Ground-state energy of soft matter on a line with the soft-core repulsion 1/(1 + (r/2)⁶)

Identical classical particles lie on a line at mean density 1, with the pair energy v(r) = 1/(1 + (r/2)⁶). They may coincide. Bound e₀, the infimum of the energy per particle e over all periodic configurations, with any cell and any number of particles in it.

Bounds are rounded outwards (lower ones down, upper ones up). Unless stated otherwise, gaps come from the printed bounds.

Poisson summation gives, for any smooth and rapidly falling radial h,
e = [ĥ(0) − h(0)]/2 + ½ Σ n (v − h)(r) + ½ Σ m ĥ(k),
where n is the mean number of partners at distance r, m ≥ 0 is the Bragg intensity at |k| > 0 (1 for each reciprocal vector of a lattice), and transforms use exp(−2πik·x). The first term is Cohn and Kumar's bound if h ≤ v and ĥ ≥ 0. Numerically v̂(0) = 4.1888, and v̂ dips to −0.41 at k = 0.34, so h = v isn't allowed. The evenly spaced crystal has its first Bragg shell at 1.000, and putting that at the dip would take (1.000/0.34) = 2.9 particles per site.

The best trial crystal from a wider scan, and four of its rivals, with each pair on a site costing v(0) = 1. Both v and e use the unrounded r, and e covers all shells, with the tail bounded.
crystal | per site | first three r (n) on other sites | v(r) | e, at most
evenly spaced | 3 | 3 (6), 6 (6), 9 (6) | 0.0807, 0.00137, 0.000120 | 1.2467
evenly spaced | 2 | 2 (4), 4 (4), 6 (4) | 0.500, 0.0154, 0.00137 | 1.535
evenly spaced | 4 | 4 (8), 8 (8), 12 (8) | 0.0154, 0.000244, 2.14×10⁻⁵ | 1.563
evenly spaced | 1 | 1 (2), 2 (2), 3 (2) | 0.985, 0.500, 0.0807 | 1.588
evenly spaced | 5 | 5 (10), 10 (10), 15 (10) | 0.00408, 6.40×10⁻⁵, 5.62×10⁻⁶ | 2.021

A certificate of degree 3. With x = 0.12πr² and y = πk²/0.12, the transform takes x, x², x³ times e⁻ˣ to 0.5 − y, 0.75 − 3y + y², 1.875 − 11.25y + 7.5y² − y³ times 0.12^(−1/2) e⁻ʸ. So
h = (0.9996 + 0.3131x + 0.1396x² − 0.03469x³) e⁻ˣ has
ĥ = 0.12^(−1/2) (1.19580625 − 0.3416375y − 0.120575y² + 0.03469y³) e⁻ʸ.
Interval arithmetic proves h ≤ v and ĥ ≥ 0. It's nearly tight at r = 0 (v = 1.000, h = 0.9996), r = 2.81 (v = 0.1150, h = 0.1148) and k = 0.36 (ĥ = 0.00035). With ĥ(0) = 3.4520 it gives e₀ ≥ 1.226.

Higher degrees, verified in the same way, with the best of five widths. Gaps are relative to the correlation energy, 0.8477, by which the upper bound undercuts the 2.0944 of uncorrelated particles. The shells (uncertified) are the first with a weight over 0.001 in the relaxed optimum, the cheapest n, m ≥ 0 that obey Poisson's formula to that degree. No configuration need have them.
degree | x/πr² | r (n) | k (m) | lower bound | gap | seconds (for that width)
3 | 0.12 | 0 (1.8), 2.807 (5.66) | 0.358 (2.02) | 1.2273 | 2.3% | 0.03
7 | 0.06 | 0 (1.82), 2.819 (5.64), 5.63 (5.58) | 0.355 (2) | 1.2344 | 1.5% | 0.04
15 | 0.06 | 0 (1.82), 2.819 (5.64), 5.637 (5.64) | 0.355 (2), 0.709 (2) | 1.2345 | 1.4% | 0.07
Degrees 27 and 41 gave no better verified bound. So 1.2345 ≤ e₀ ≤ 1.2467.

The gap, from unrounded values, shell by shell in the best trial state:
shell | n or m | share of gap
r = 0 | 2 | under 0.1%
r = 3 | 6 | 19.2%
r = 6 | 6 | 53.3%
k = 0.333 | 2 | 19.4%
k = 0.667 | 2 | 5.4%
k = 1 | 2 | under 0.1%
Farther shells supply 2.7%.

The last h also proves e₀ ≥ 1.7345ρ − 0.5 at every density ρ. If no two particles are closer than r₀, h ≤ v is only needed beyond it, and degree 41 gives e ≥ 1.2354 for r₀ = 0.05, e ≥ 1.2382 for r₀ = 0.1 and e ≥ 1.2494 for r₀ = 0.2. So no configuration that keeps all particles 0.2 apart can reach e₀.

The relaxed optimum ignores that particles are indivisible. Its shells, unrounded, give the count X in a random interval of length 2.8 the variance 0.053, but an integer with that mean has at least 0.16. Averaging (X − 2)(X − 3) ≥ 0 gives Yamada's condition Σ n γ(r) ≥ 5.2, where γ is the overlap of two such windows, which ends at r = 2.8. So h + λγ ≤ v adds 2.6λ to the bound. With λ ≈ 0.022 and a new h of degree 15, 1.2351 ≤ e₀ ≤ 1.2467, which closes 4.9% of the gap. The first shells move to r (n) = 0 (1.86), 2.75 (0.0013), 2.857 (5.71), 5.714 (5.71).